One proton and three neutrons in the 0f7/2 shell with a schematic force: bounds on the lowest I = 2, T = 1 level

One proton and three neutrons occupy one j = 7/2 orbit, a finite basis of 16 states. In MeV,
H = −2 n₀ + n₁ + 3 n₂ − n₃ + n₄ − 2 n₅ + 2 n₆ + 2 n₇,
where n_J counts the pairs of angular momentum J = 0, …, 7 (isospin 1 for even J, 0 for odd). Bound E, the lowest of the three levels with total spin I = 2 and isospin T = 1.

Bounds are rounded outwards (lower ones down, upper ones up). Gaps and percentages come from the printed numbers.

⟨H⟩ depends only on the mean n_J ≥ 0, so minimizing it under any conditions that every state obeys bounds E from below. There are 4·3/2 = 6 pairs, so E ≥ 6·(−2) = −12. Written as a sum over pairs, T² fixes Y = n₀ + n₂ + n₄ + n₆ at T(T + 1)/2 + 3·4·2/8 = 4. Likewise I² fixes X = 2 n₁ + 6 n₂ + 12 n₃ + 20 n₄ + 30 n₅ + 42 n₆ + 56 n₇ at I(I + 1) + 4·2·j(j + 1) = 6 + 126 = 132. These sum rules give −5.15, at n₀ = 16/7, n₅ = 2 and n₆ = 12/7.

The square of the rank-k multipole operator (k = 2, …, 7) can't be negative. Recoupled into pairs, it is G_k = 4 + 2 Σ R_k(J) n_J ≥ 0, with R_k(J) = −8(−1)^J{7/2 7/2 J; 7/2 7/2 k} (a 6j symbol). The isovector one (k ≥ 1) is G′_k = 12 + 2 (Σ_(J even) − 3 Σ_(J odd)) R_k(J) n_J ≥ 0. The SO(5) quasi-spin Casimir gives n₀ = [(4 − v)(18 − v)/4 + t(t + 1) − 2]/8 at seniority v and reduced isospin t. State counting allows (v, t) = (2, 1) and (4, 1), with n₀ = 1 and 0, so n₀ ≤ 1.

Of these 14 inequalities the minimum violates three. Each step imposes the violated one that raises the bound most.
1. Imposing n₀ ≤ 1 gives E ≥ −2.46, at n₀ = 1, n₄ = 27/11, n₅ = 2 and n₆ = 6/11. In its place, G₃ (which was −2.4) would give −4.06 and G₇ (which was −0.51) would give −4.53.
Now all 14 hold. The linear program's multipliers give a certificate, in which no term after the first is negative in this sector. Using Σ n_J = 6,
H = −27/11 + (47/11) n₁ + (29/11) n₂ + (20/11) n₃ + (31/11) n₇ + (23/11) (1 − n₀) + (38/11) (Y − 4) + (1/22) (X − 132) ≥ −27/11.
Leaving out one group at a time, the linear program falls to −4.06 without seniority, and can spare the G′_k, the even-rank G_k or the odd-rank G_k.

Trial states in this sector bound E from above. One of greatest G₂, with n_J ≈ 0.55, 0.43, 1.75, 0.49, 0.66, 0.08, 1.03, 0.99, gives E ≤ 8.64. The best I = 2, T = 1 vector in 38 determinants (10 ms), with n_J ≈ 0.70, 0.005, 0.95, 0.07, 1.52, 1.85, 0.84, 0.08, gives E ≤ 1.03. The best vector's excess of 3.49 MeV over −2.46 comes from the certificate's terms (multiplier times value in the unrounded state), led by (29/11)·0.945 for n₂ (71%), (23/11)·0.304 for (1 − n₀) (18%), (31/11)·0.0756 for n₇ (6%) and (20/11)·0.0665 for n₃ (3%). The other 2% is rounding and smaller terms.

For O of the form a†a†a† (T1) or a†a†a (T2), the three-body terms of O†O + OO† ≥ 0 cancel, which leaves 37 matrix conditions on the n_J, of size ≤ 8. Step 1 violates two, above all T2 at rank 11/2 and isospin 1/2. That one implies −25 n₀ + 88 n₁ + 138 n₂ + 52 n₃ − 29 n₄ + 30 n₅ + 21 n₆ + 71 n₇ ≥ 0, where step 1 has −25, and this cut alone gives −2.13. With all 37, a minimum (uncertified) has n_J ≈ 1.00, 0.00, 0.18, 0.00, 2.16, 2.00, 0.66, 0.00.
conditions | E ≥ | gap | time
sum rules | −5.15 | 102% | <1 ms
linear program | −2.46 | 58% | 1 ms
+ T1 | −2.46 | 58% | 30 ms
+ T2 | −1.99 | 50% | 50 ms
Gaps to the upper bound are shares of the 6.05 MeV of binding below 7.08, the mean energy of all T = 1 states. So −1.99 ≤ E ≤ 1.03 MeV, with the lower bound from the T2 row, whose own certificate isn't printed.

For 4 nucleons and I = 2, each isospin has its own value of Y, and so its own two lower bounds and upper bound:
T | levels | linear program | + T1, T2 | E ≤
0 | 4 | −6.44 | −5.59 | −0.23
1 | 3 | −2.46 | −1.99 | 1.03
2 | 2 | 6.91 | 7.57 | 9.19
The best trial state has T = 0, but these figures don't exclude T = 1 as the lowest.